Temple and Lehmann bounds for an algebraic well in the s wave

In the continuum in three dimensions, H = −∇² + V(r) (ħ = 1, mass ½), with V(r) = −4/(1 + r⁴). Bound the lowest level E with ℓ = 0, using N-term polynomials in r times r e^(−r) or in r² times r e^(−0.4r²) as reduced radial functions. Errors are relative to the binding energy.

Bounds are rounded outwards (lower ones down, upper ones up). Errors and the gap come from the printed numbers.

Temple's bound, E ≥ ⟨H⟩ − σ²/(ρ − ⟨H⟩) with σ² = ⟨H²⟩ − ⟨H⟩², follows from (H − E)(H − ρ) ≥ 0. It needs a ρ above ⟨H⟩ and no higher than the rest of this sector's spectrum. Bargmann's limit on the number of levels, ∫ r max(−V, 0) dr ≈ 3.142, doesn't exclude a second one, but a validated node count does, so ρ = 0. For reference, node counting gives −0.489370 < E < −0.489369. The tables give the N-term Ritz upper bound, that state's variance and Temple bound, and Lehmann's lower bound. Brackets give errors from the middle of the node count's interval.

For u = r e^(−r), Hu/u = 2/r − 1 − 4/(1 + r⁴). ⟨1/r⟩ = 1 and ⟨1/(1 + r⁴)⟩ ≈ 0.360819, so ⟨H⟩ ≈ −0.443276. The square is 4/r² − 4/r + 1 − 16/(r(1 + r⁴)) + 8/(1 + r⁴) + 16/(1 + r⁴)², so ⟨H²⟩ ≈ 8.0000 − 4.0000 + 1.0000 − 9.4502 + 2.8866 + 3.8513 ≈ 2.2877 and σ² ≈ 2.0912. Temple subtracts 2.0912/0.44328 ≈ 4.718.
With u normalized and ru added, the matrices of 1, H and H² are S ≈ [[1, 1.5], [1.5, 3]], H ≈ [[−0.443276, −0.704017], [−0.704017, −0.26859]] and G ≈ [[2.2877, −1.48936], [−1.48936, 3.68447]]. From the unrounded entries, Ritz's equation is λ² − 0.684844λ − 0.502108 ≈ 0. Lehmann's bound, the best Temple bound in the span, is the root below ρ of det(G − ρH − λ(H − ρS)), here λ² − 11.5374λ − 16.4925 ≈ 0.
N | Ritz | its σ² | its Temple bound | Lehmann
1 | −0.443 (9.5%) | 2.09 | −5.17 (956%) | −5.17 (956%)
2 | −0.444 (9.3%) | 1.777 | −4.45 (809%) | −1.287 (163%)
3 | −0.454 (7.2%) | 1.08 | −2.84 (480%) | −1.034 (111%)
4 | −0.473 (3.3%) | 0.3069 | −1.122 (129%) | −0.641 (31%)
6 | −0.4875 (0.38%) | 0.123 | −0.740 (51%) | −0.615 (26%)
8 | −0.4881 (0.26%) | 0.2065 | −0.912 (86%) | −0.561 (15%)
At N = 8 (1.9 s), the Ritz state's innermost 1% of probability carries 85% of σ², and its outermost 1% carries under 1%.

For u = r e^(−0.4r²), Hu/u = 2.4 − 0.64r² − 4/(1 + r⁴). ⟨r²⟩ = 15/8 = 1.875 and ⟨1/(1 + r⁴)⟩ ≈ 0.3957267, so ⟨H⟩ ≈ −0.382907. The square is 5.76 − 3.072r² + 0.4096r⁴ − 19.2/(1 + r⁴) + 5.12r²/(1 + r⁴) + 16/(1 + r⁴)², so ⟨H²⟩ ≈ 5.760000 − 5.760000 + 2.400000 − 7.597953 + 1.889377 + 3.944629 ≈ 0.63605 and σ² ≈ 0.4894. Temple subtracts 0.4894/0.3829 ≈ 1.278.
Adding r²u gives S ≈ [[1, 1.875], [1.875, 5.85938]], H ≈ [[−0.382907, −0.726076], [−0.726076, 2.73916]] and G ≈ [[0.636053, 1.67399], [1.67399, 14.8016]]. From the unrounded entries, Ritz's equation is λ² − 1.37316λ − 0.672439 ≈ 0. Lehmann's is λ² − 0.948271λ − 4.19559 ≈ 0.
N | Ritz | its σ² | its Temple bound | Lehmann
1 | −0.382 (22%) | 0.489 | −1.67 (241%) | −1.67 (241%)
2 | −0.382 (22%) | 0.491 | −1.67 (241%) | −1.63 (233%)
3 | −0.475 (2.9%) | 0.0776 | −0.639 (31%) | −0.633 (29%)
4 | −0.475 (2.9%) | 0.0828 | −0.650 (33%) | −0.601 (23%)
6 | −0.4868 (0.53%) | 0.0165 | −0.521 (6.5%) | −0.508 (3.8%)
8 | −0.48864 (0.15%) | 0.00650 | −0.502 (2.6%) | −0.4991 (2.0%)
At N = 8 (1.8 s), the Ritz state's innermost 1% of probability carries 11% of σ², and its outermost 1% carries 23%.

With ρ = 0, the tables give at best −0.4991 ≤ E ≤ −0.48864, a gap of 2.1%.